Casimir inequalities for a spin-½ Heisenberg strip with three sites, two pentagons and one hexagon per cell

Each cell n ∈ ℤ has spins aₙ, bₙ and cₙ of length ½ (ħ = 1), and

H = Σₙ [3 (aₙ·bₙ + cₙ·aₙ₊₂) + 4 (aₙ·cₙ + aₙ·bₙ₊₁ + bₙ·cₙ₊₁)].

Bound the ground-state energy per cell, e, in exact rationals by adding angular momenta.

Bounds and percentage ranges are rounded outwards (lower ends down, upper ends up), but a fraction's decimal after ≈ is rounded to the nearest. The gap and percentages come from the printed bounds.

Averaged over n, let x = ⟨aₙ·bₙ⟩, y = ⟨aₙ·cₙ⟩, z = ⟨aₙ·bₙ₊₁⟩, u = ⟨bₙ·cₙ₊₁⟩ and v = ⟨cₙ·aₙ₊₂⟩, so that e = 3x + 4y + 4z + 4u + 3v. A block here is two groups of spins, with one coupling inside each and one between them. The pairs in a group of total length A add up to [A(A + 1) − Σs(s + 1)]/2, and groups of lengths A ≥ B have a scalar product in [−B(A + 1), AB]. A block's lowest level is a linear inequality on the means, and a linear program combines these.

Single bonds give x ≥ −3/4, y ≥ −3/4, z ≥ −3/4, u ≥ −3/4 and v ≥ −3/4, so e ≥ −9/4 − 3 − 3 − 3 − 9/4 = −27/2 = −13.5.

Blocks of three spins:
- a₁·(b₁ + c₁) ≥ −½×(1 + 1), so x + y ≥ −1 (the last optimum had −3/2).
- a₁·(b₁ + b₂) ≥ −½×(1 + 1), so x + z ≥ −1 (was −3/2).
- b₁·(a₁ + c₂) ≥ −½×(1 + 1), so x + u ≥ −1 (was −3/2).
- c₁·(a₁ + a₃) ≥ −½×(1 + 1), so y + v ≥ −1 (was −3/2).
- b₂·(a₁ + c₃) ≥ −½×(1 + 1), so z + u ≥ −1 (was −3/2).
Then e = (x + y) + (x + z) + (x + u) + 3(y + v) + 3(z + u) ≥ −1 − 1 − 1 − 3 − 3 = −9. An optimal point is x = −1/2, y = −1/2, z = −1/2, u = −1/2, v = −1/2.

Blocks of four spins:
- a₁·(b₁ + c₁ + b₂) ≥ −½×(3/2 + 1), so x + y + z ≥ −5/4 (was −3/2).
- b₂·(a₁ + a₂ + c₃) ≥ −½×(3/2 + 1), so x + z + u ≥ −5/4 (was −3/2).
- a₃·(c₁ + c₃ + b₄) ≥ −½×(3/2 + 1), so y + z + v ≥ −5/4 (was −3/2).
- c₂·(b₁ + a₂ + a₄) ≥ −½×(3/2 + 1), so y + u + v ≥ −5/4 (was −3/2).
Then e = (x + y + z) + 2(x + z + u) + (y + z + v) + 2(y + u + v) ≥ −5/4 − 5/2 − 5/4 − 5/2 = −15/2 = −7.5. An optimal point is x = −5/12, y = −5/12, z = −5/12, u = −5/12, v = −5/12. Such blocks of five or six gain nothing in x, y, z, u and v alone.

Bring in the uncoupled p = ⟨bₙ·aₙ₊₁⟩ and q = ⟨cₙ·bₙ₊₁⟩, which must cancel in the end:
- a₃·(c₁ + b₃ + c₃ + b₄) ≥ −½×(2 + 1), so x + y + z + v ≥ −3/2 (was −5/3).
- (a₁ + c₁ + b₂)² ≥ 3/4 (spin ½ or more) puts its three pairs' sum at or above (3/4 − 3×3/4)/2, so y + z + q ≥ −3/4.
- (b₁ + a₂ + c₂)² ≥ 3/4 (spin ½ or more) puts its three pairs' sum at or above (3/4 − 3×3/4)/2, so y + u + p ≥ −3/4.
- With c₁ + a₃ of length 0 or 1, −2 b₂·(c₁ + a₃) + c₁·a₃ is at least 0 − 3/4 = −3/4 or −1 + 1/4 = −3/4, so v − 2p − 2q ≥ −3/4.
Then e = (x + y + z + v) + 2(x + z + u) + (1/3)(y + z + v) + (2/3)(y + z + q) + (4/3)(y + u + v) + (2/3)(y + u + p) + (1/3)(v − 2p − 2q) ≥ −3/2 − 5/2 − 5/12 − 1/2 − 5/3 − 1/2 − 1/4 = −22/3 ≈ −7.3333. An optimal point is x = −1/4, y = −1/3, z = −1/2, u = −1/2, v = −5/12, p = 1/12, q = 1/12.

Bring in the uncoupled r = ⟨aₙ·aₙ₊₂⟩ and t = ⟨cₙ·cₙ₊₂⟩, which must cancel in the end:
- With a₂ + c₂ of length 0 or 1, 2 (a₂ + c₂)·(b₁ + b₃ + a₄) + 5 a₂·c₂ is at least 0 − 15/4 = −15/4 or −5 + 5/4 = −15/4, so 5y + 2z + 2u + 2v + 2p + 2q + 2r ≥ −15/4.
- With a₃ + c₃ of length 0 or 1, 2 (a₃ + c₃)·(c₁ + b₂ + b₄) + 5 a₃·c₃ is at least 0 − 15/4 = −15/4 or −5 + 5/4 = −15/4, so 5y + 2z + 2u + 2v + 2p + 2q + 2t ≥ −15/4.
- With a₁ + b₂ of length 0 or 1, −2 a₃·(a₁ + b₂) + a₁·b₂ is at least 0 − 3/4 = −3/4 or −1 + 1/4 = −3/4, so z − 2p − 2r ≥ −3/4.
- With b₂ + c₃ of length 0 or 1, −2 c₁·(b₂ + c₃) + b₂·c₃ is at least 0 − 3/4 = −3/4 or −1 + 1/4 = −3/4, so u − 2q − 2t ≥ −3/4.
Then e = (x + y + z + v) + 2(x + z + u) + (1/5)(5y + 2z + 2u + 2v + 2p + 2q + 2r) + (1/5)(5y + 2z + 2u + 2v + 2p + 2q + 2t) + (y + u + v) + (1/5)(z − 2p − 2r) + (1/5)(u − 2q − 2t) + (1/5)(v − 2p − 2q) ≥ −3/2 − 5/2 − 3/4 − 3/4 − 5/4 − 3/20 − 3/20 − 3/20 = −36/5 = −7.2. An optimal point is x = −3/10, y = −1/4, z = −9/20, u = −1/2, v = −1/2, p = 3/40, q = 1/20, r = 3/40, t = 3/40.

All two-group blocks of up to six among nine consecutive spins (ordered a₁, b₁, c₁, a₂, …), with 24 unknowns, give e ≥ −6.6250 from 20 inequalities, a separate certificate that is not printed. The uncoupled p, q, r and t were picked with hindsight, by trying subsets of the means in this program's certificate.

From above, take products of blocks in which two groups at full length are coupled to their least total spin. The projection theorem gives the moments, and a bond between blocks has their product. Periods of 1, 2 and 3 cells were searched.
- Single spins, repeated every cell: point a₁ up and b₁, c₁ down. Then x = −1/4, y = −1/4, z = −1/4, u = 1/4 and v = −1/4, so e ≤ −5/2 = −2.5.
- Pairs, repeated every two cells: couple a₁ with c₁ to a singlet, so that ⟨a₁·c₁⟩ = −3/4; likewise b₁ with c₂; likewise a₂ with b₂. Then x = (0 − 3/4)/2 = −3/8, y = (−3/4 + 0)/2 = −3/8, z = 0, u = (−3/4 + 0)/2 = −3/8 and v = 0, so e ≤ −33/8 = −4.125.
- Up to five spins, repeated every three cells: couple a₁ with c₁ to a singlet, so that ⟨a₁·c₁⟩ = −3/4; likewise b₁ with c₂; likewise a₂ with b₃; couple b₂ + a₃ (spin 1) with c₃ to total spin ½, pointing up, so that, for example, ⟨b₂·c₃⟩ = −1/2, ⟨bᶻ₂⟩ = 1/3 and ⟨cᶻ₃⟩ = −1/6. Then x = 0, y = (−3/4 + 0 − 1/2)/3 = −5/12, z = (2×0 − 3/4)/3 = −1/4, u = (−3/4 − 1/2 + 0)/3 = −5/12 and v = 0, so e ≤ −13/3 ≈ −4.3333.

Numerically, locally translation-invariant density matrices on 11 spins certify e ≥ −6.027 (1 s for the best cluster tried), and a matrix-product state of bond dimension 32 certifies e ≤ −5.443 (3 s). The gap between the rational bounds −6.6250 (from all two-group blocks) and −13/3 is 2.29, about 42% of |e| ≈ 5.443. By the numerical bounds, the rational lower bound's own error is 26 to 52% of that gap.

The matrix-product state has x = −0.164, y = −0.259, z = −0.411, u = −0.415, v = −0.203, p = 0.059, q = 0.084, r = −0.018 and t = −0.013 (uncertified). Its excess over −36/5, which includes its own error, is the sum of each inequality's slack times its multiplier:

inequality | slack | multiplier | product
x + y + z + v ≥ −3/2 | 0.463 | 1 | 0.463
x + z + u ≥ −5/4 | 0.260 | 2 | 0.520
5y + 2z + 2u + 2v + 2p + 2q + 2r ≥ −15/4 | 0.647 | 1/5 | 0.129
5y + 2z + 2u + 2v + 2p + 2q + 2t ≥ −15/4 | 0.657 | 1/5 | 0.131
y + u + v ≥ −5/4 | 0.373 | 1 | 0.373
z − 2p − 2r ≥ −3/4 | 0.257 | 1/5 | 0.051
u − 2q − 2t ≥ −3/4 | 0.193 | 1/5 | 0.039
v − 2p − 2q ≥ −3/4 | 0.261 | 1/5 | 0.052

These products, from the rounded means, add up to 1.758.

With coupling J on the x and v bonds, e = Jx + 4y + 4z + 4u + Jv. Keep to coupled pairs. Other blocks then matter too:
- a₁·(c₁ + b₂) ≥ −½×(1 + 1), so y + z ≥ −1.
- c₂·(b₁ + a₂) ≥ −½×(1 + 1), so y + u ≥ −1.
- a₃·(c₁ + b₃) ≥ −½×(1 + 1), so x + v ≥ −1.

J | optimal x, y, z, u, v | e ≥
0 to 4 | −1/4, −1/2, −1/2, −1/2, −1/4 | −6 − (1/2)J
4 to 16 | −1/2, −1/4, −1/4, −1/2, −1/2 | −4 − J